The muonic molecule ppμ with rounded masses: from a local energy fitted at a few configurations to a proof

Particles 1, 2 and 3 move with masses 9, 9 and 1 and charges 1, 1 and −1, and their centre of mass is at rest. The distances of 1 and 2 from 3 are a and b, and from each other u. Throughout, ∇² stands for Σ∇ᵢ²/mᵢ and ∇f·∇g for Σ∇ᵢf·∇ᵢg/mᵢ, summed over the moving particles. E is the ground-state energy. In units with ħ = 1, in which the Coulomb energy of unit charges at unit distance is 1,
  H = −∇²/2 + V, with V = −1/a − 1/b + 1/u.
A large variational calculation gives E ≈ −0.495249 (computed), and the continuum starts at −0.45. The task is to prove a lower bound without a basis set.

Use Hylleraas's coordinates s = a + b, t = a − b and u. Let p = ab, and let c = (a² + b² − u²)/(2ab) be the cosine of the angle at 3. So V = 1/u − s/p, and the configurations are |t| ≤ u ≤ s. The lowest state is unique and has no nodes, so it is a function of s, t and u that is even in t. With Δ = ∇²,
  |∇s|² = 20/9 + 2c, |∇t|² = 20/9 − 2c, |∇u|² = 2/9, ∇s·∇t = 0, ∇s·∇u = s(1 − c)/(9u), ∇t·∇u = t(1 + c)/(9u), Δs = 20s/(9p), Δt = −20t/(9p), Δu = 4/(9u).

The local energy of φ = exp(−S) is
  W = Hφ/φ = V + ΔS/2 − |∇S|²/2.
For any state ψ of this form, integration by parts gives ⟨ψ|H − W|ψ⟩ = ∫|∇ψ − ψ∇φ/φ|²/2 ≥ 0, so E ≥ inf W (Barta's inequality). Here S must be finite inside the region. It may have cusps, but no kink across a surface, which would add a delta function to W. It is easy to choose the coefficients that maximize the lowest W on a sample of configurations, but that proves nothing, since the optimum tends to push W down wherever it is not sampled. So minimize W numerically to find a counterexample, a simple configuration where W is lower, add it to the sample, and optimize again. The coefficients are rounded one at a time, optimizing the rest again. Rounding can lower W a little. The final bound is a round number just below inf W, and its gap to E comes from the printed numbers. Where W can diverge, the constraint is that its leading coefficient is not negative. Limits are for ε → 0⁺.

Take S = αs + βu + γ(ln(2 + a) + ln(2 + b)) + δt²/u + ηu²/(2 + s)², for which
  ∂S/∂s = α + γ/(2(2 + a)) + γ/(2(2 + b)) − 2ηu²/(2 + s)³,
  ∂S/∂t = 2δt/u + γ/(2(2 + a)) − γ/(2(2 + b)),
  ∂S/∂u = β − δt²/u² + 2ηu/(2 + s)²,
  ΔS = −4δt²(1 + c)/(9u³) + 4(β + 10δ)/(9u) + 20αs/(9p) − 40δt²/(9up) − 4δc/u + 20γ/(9a(2 + a)) − 10γ/(9(2 + a)²) + 20γ/(9b(2 + b)) − 10γ/(9(2 + b)²) + 4η/(3(2 + s)²) − 8ηs(1 − c)/(9(2 + s)³) − 40ηsu²/(9p(2 + s)³) + 40ηu²/(3(2 + s)⁴) + 12ηu²c/(2 + s)⁴.
The last three terms of S were picked by scanning about 60 simple ones, with constants sized from the variational wave function. That scan already optimized S over all configurations, and proved E ≥ −0.593 with
  S = 0.32s + 0.04u + 1.24(ln(2 + a) + ln(2 + b)) − 0.12t²/u + 0.9u²/(2 + s)².
Here the coefficients are found again from a sample, and the known optimum's gap to E sets how finely to round, and when to stop.

Begin with a sample of typical configurations, drawn at random from the variational wave function and moved to the nearest points of a coarse grid:
  s = 7, t = 2, u = 3 (39° apart as seen from 3): W ≈ −0.2889 + 0.6914α + 0.07407β + 0.09617γ − 0.09968δ + 0.005758η − (1.374α + 0.02096β + 0.2584γ − 0.009315δ − 0.03238η)² − (0.3327β − 0.006767γ + 0.116δ + 0.02464η)² − (0.01854γ − 0.7232δ)²
  s = 8, t = 2, u = 4 (53° apart as seen from 3): W ≈ −0.2833 + 0.5926α + 0.05556β + 0.07226γ + 0.08519δ + 0.002708η − (1.308α + 0.03398β + 0.2242γ − 0.008494δ − 0.03914η)² − (0.3316β − 0.003829γ + 0.05113δ + 0.02653η)² − (0.02006γ − 0.7022δ)²
  s = 5, t = 2, u = 4 (98° apart as seen from 3): W ≈ −0.7024 + 1.058α + 0.05556β + 0.2056γ + 0.1918δ − 0.05381η − (0.984α + 0.08066β + 0.23γ − 0.02016δ − 0.07863η)² − (0.3234β − 0.003824γ − 0.007241δ + 0.0528η)² − (0.05805γ − 1.117δ)²
  s = 5, t = 1, u = 3 (71° apart as seen from 3): W ≈ −0.5 + 0.926α + 0.0741β + 0.156γ + 0.384δ − 0.00682η − (1.2α + 0.0514β + 0.27γ − 0.00571δ − 0.0568η)² − (0.329β − 0.00187γ + 0.0134δ + 0.0403η)² − (0.022γ − 0.586δ)²
  s = 3.4, t = 1, u = 3 (121° apart as seen from 3): W ≈ −0.955 + 1.43α + 0.0741β + 0.324γ + 0.8δ − 0.117η − (0.772α + 0.124β + 0.213γ − 0.0137δ − 0.0628η)² − (0.31β − 0.00108γ − 0.0151δ + 0.0637η)² − (0.0474γ − 0.85δ)²
  s = 4.4, t = 0.4, u = 2.4 (65° apart as seen from 3): W ≈ −0.5 + 1.019α + 0.09259β + 0.1807γ + 0.5442δ − 0.001363η − (1.236α + 0.04807β + 0.295γ − 0.001335δ − 0.04868η)² − (0.3298β − 0.0004519γ + 0.004093δ + 0.03865η)² − (0.009459γ − 0.2775δ)²

Round 1. The best coefficients for the sample are about η = 0.65, δ = 0.11, γ = −1.2, β = −0.091 and α = 0.734, and the lowest W in it is then −0.377. That is above the computed E, so W must be lower somewhere else.
A counterexample is s = 2 + ε, t = 2, u = 2 (particle 2 at 3, in line on the same side of 3), where
  εW → 20α/9 + 10γ/9 − 40δ/9 − 5η/18 − 2.
With these coefficients that is −2.4, so W → −∞. Add it to the sample.

Round 2. The best coefficients for the sample are about η = 2.8, δ = 0.14, γ = 3.25, β = −0.35 and α = −0.095, and the lowest W in it is then −0.443. That is above the computed E, so W must be lower somewhere else.
A counterexample is s = 4 + ε, t = 4, u = 4 (particle 2 at 3, in line on the same side of 3), where
  εW → 20α/9 + 10γ/9 − 40δ/9 − 80η/243 − 2.
With these coefficients that is −0.14, so W → −∞. Add it to the sample.

Round 3. The best coefficients for the sample are about η = 3.8, δ = 0.22, γ = 4.44, β = −0.39 and α = −0.317, and the lowest W in it is then −0.452. That is above the computed E, so W must be lower somewhere else.
A counterexample is s = 2, t = 1, u = 1 (in line on the same side of 3), where
  W ≈ −1.667 + 2.963α + 0.2222β + 0.9663γ − 3.185δ − 0.001447η − (1.453α + 0.4982γ − 0.04541η)² − (0.3333β − 0.01905γ + 0.3333δ + 0.04167η)².
With these coefficients that is −1.60. Add it to the sample.

Round 4. The best coefficients for the sample are about η = 0.48, δ = −0.051, γ = 1.2, β = 0.024 and α = 0.27, and the lowest W in it is then −0.479. That is above the computed E, so W must be lower somewhere else.
A counterexample is s = 4.09, t = 4, u = 4 (in line on the same side of 3), where
  W ≈ −22.219 + 24.966α + 0.055556β + 11.971γ − 48.889δ − 3.3718η − (1.453α + 0.47543γ − 0.20585η)² − (0.33333β − 0.053929γ + 0.33333δ + 0.071901η)².
With these coefficients that is −0.985. Add it to the sample.

Round 5. The best coefficients for the sample are about η = 0.49, δ = −0.05, γ = 1.3, β = 0.038 and α = 0.25, and the lowest W in it is then −0.486. That is above the computed E, so W must be lower somewhere else.
A counterexample is s = 5, t = 4, u = 4 (in line on the same side of 3), where
  W ≈ −1.972 + 2.469α + 0.05556β + 0.8248γ − 4.006δ − 0.1323η − (1.453α + 0.4024γ − 0.1356η)² − (0.3333β − 0.04103γ + 0.3333δ + 0.05442η)².
With these coefficients that is −0.818. Add it to the sample.

Round 6. The best coefficients for the sample are about η = 0.73, δ = −0.15, γ = 0.48, β = −0.009 and α = 0.498, and the lowest W in it is then −0.513.
A counterexample is s = ε, t = 0, u = ε (both at 3, in line on opposite sides of 3), where
  εW → 40α/9 + 2β/9 + 20γ/9 + 38δ/9 − 3.
With these coefficients that is −0.36, so W → −∞. Add it to the sample.

Round 7. The best coefficients for the sample are about η = 1, δ = −0.137, γ = 0.7, β = −0.089 and α = 0.46, and the lowest W in it is then −0.514.
A counterexample is s = 1, t = 0, u = 1 (in line on opposite sides of 3), where
  W ≈ −3 + 4.444α + 0.2222β + 1.6γ + 4.222δ − 0.2798η − (0.3333α + 0.3333β + 0.1333γ + 0.04938η)².
With these coefficients that is −0.785. Add it to the sample.

Round 8. The best coefficients for the sample are about η = 1.4, δ = −0.114, γ = 1.1, β = −0.18 and α = 0.387, and the lowest W in it is then −0.517.
A counterexample is s = 4, t = 3, u = 4 (in line on opposite sides of 3), where
  W ≈ −2.036 + 2.54α + 0.05556β + 0.8394γ − 1.802δ − 0.366η − (0.3333α + 0.3333β + 0.09697γ − 0.1875δ + 0.02469η)² − (0.1585γ − 2.179δ)².
With these coefficients that is −0.679. Add it to the sample.

Round 9. The best coefficients for the sample are about η = 0.59, δ = −0.125, γ = 1.2, β = −0.081 and α = 0.3, and the lowest W in it is then −0.535.
A counterexample is s = 2, t = 0, u = 1.3 (81° apart as seen from 3), where
  W ≈ −1.231 + 2.222α + 0.1709β + 0.6173γ + 1.471δ − 0.03728η − (1.125α + 0.06419β + 0.3751γ − 0.049η)² − (0.3271β + 0.05315η)².
With these coefficients that is −0.611. Add it to the sample.

Round 10. The best coefficients for the sample are about η = 0.91, δ = −0.126, γ = 0.85, β = −0.007 and α = 0.446, and the lowest W in it is then −0.540.
A counterexample is s = 1/ε + 2, t = 1/ε, u = 1/ε (particle 1 far away, in line on the same side of 3), where
  W tends to about −1 + 1.111α + 0.3086γ − 2.222δ − (1.453α + 0.2422γ)² − (0.3333β − 0.05556γ + 0.3333δ)².
With these coefficients that is −0.700. Add it to the sample.

Round 11. The best coefficients for the sample are about η = 1.2, δ = −0.067, γ = 2.14, β = 0.062 and α = 0.13, and the lowest W in it is then −0.562.
A counterexample is s = 4, t = 2, u = 2 (in line on the same side of 3), where
  W ≈ −0.8333 + 1.481α + 0.1111β + 0.3605γ − 1.593δ + 0.002743η − (1.453α + 0.3875γ − 0.05381η)² − (0.3333β − 0.02222γ + 0.3333δ + 0.03704η)².
With these coefficients that is −0.662. Add it to the sample.

Round 12. The best coefficients for the sample are about η = 0.83, δ = −0.091, γ = 1.6, β = 0.22 and α = 0.226, and the lowest W in it is then −0.568.
A counterexample is s = 3.5, t = 2, u = 2.5 (63° apart as seen from 3), where
  W ≈ −1.297 + 1.886α + 0.08889β + 0.5257γ − 1.281δ − 0.06056η − (1.251α + 0.03391β + 0.3592γ − 0.0217δ − 0.08841η)² − (0.3316β − 0.01492γ + 0.09969δ + 0.05481η)² − (0.06021γ − 1.258δ)².
With these coefficients that is −0.625. Add it to the sample.

Round 13. The best coefficients for the sample are about η = 1.2, δ = −0.124, γ = 1.52, β = 0.047 and α = 0.298, and the lowest W in it is then −0.578.
A counterexample is s = 3, t = 1, u = 2 (76° apart as seen from 3), where
  W ≈ −1 + 1.667α + 0.1111β + 0.4128γ + 0.2708δ − 0.03573η − (1.167α + 0.05357β + 0.3403γ − 0.01339δ − 0.0661η)² − (0.329β − 0.004397γ + 0.02329δ + 0.05264η)² − (0.03841γ − 0.9219δ)².
With these coefficients that is −0.605. Add it to the sample.

Round 14. The best coefficients for the sample are about η = 0.78, δ = −0.13, γ = 1.07, β = 0.081 and α = 0.35, and the lowest W in it is then −0.587.
A counterexample is s = 1.5, t = 0, u = 1.5 (in line on opposite sides of 3), where
  W ≈ −2 + 2.96α + 0.148β + 0.931γ + 2.81δ − 0.278η − (0.333α + 0.333β + 0.121γ + 0.0466η)².
With these coefficients that is −0.634. Add it to the sample.

Round 15. The best coefficients for the sample are about η = 0.83, δ = −0.12, γ = 1.2, β = 0.04 and α = 0.32, and the lowest W in it is then −0.590.
No configuration is much lower now. With S = 0.32s + 0.04u + 1.2(ln(2 + a) + ln(2 + b)) − 0.12t²/u + 0.83u²/(2 + s)², the inequality W ≥ −0.6, with its denominators cleared, was verified rigorously for all configurations by Bernstein subdivision. That proves E ≥ −0.6, which leaves a gap of 0.10 to the computed E. This bound is worse than the −0.593 that the scan had already proved. Without rounding, the lowest W in the sample could reach −0.589 (computed). So no coefficients can give more than about that, and the rest of the gap needs more terms.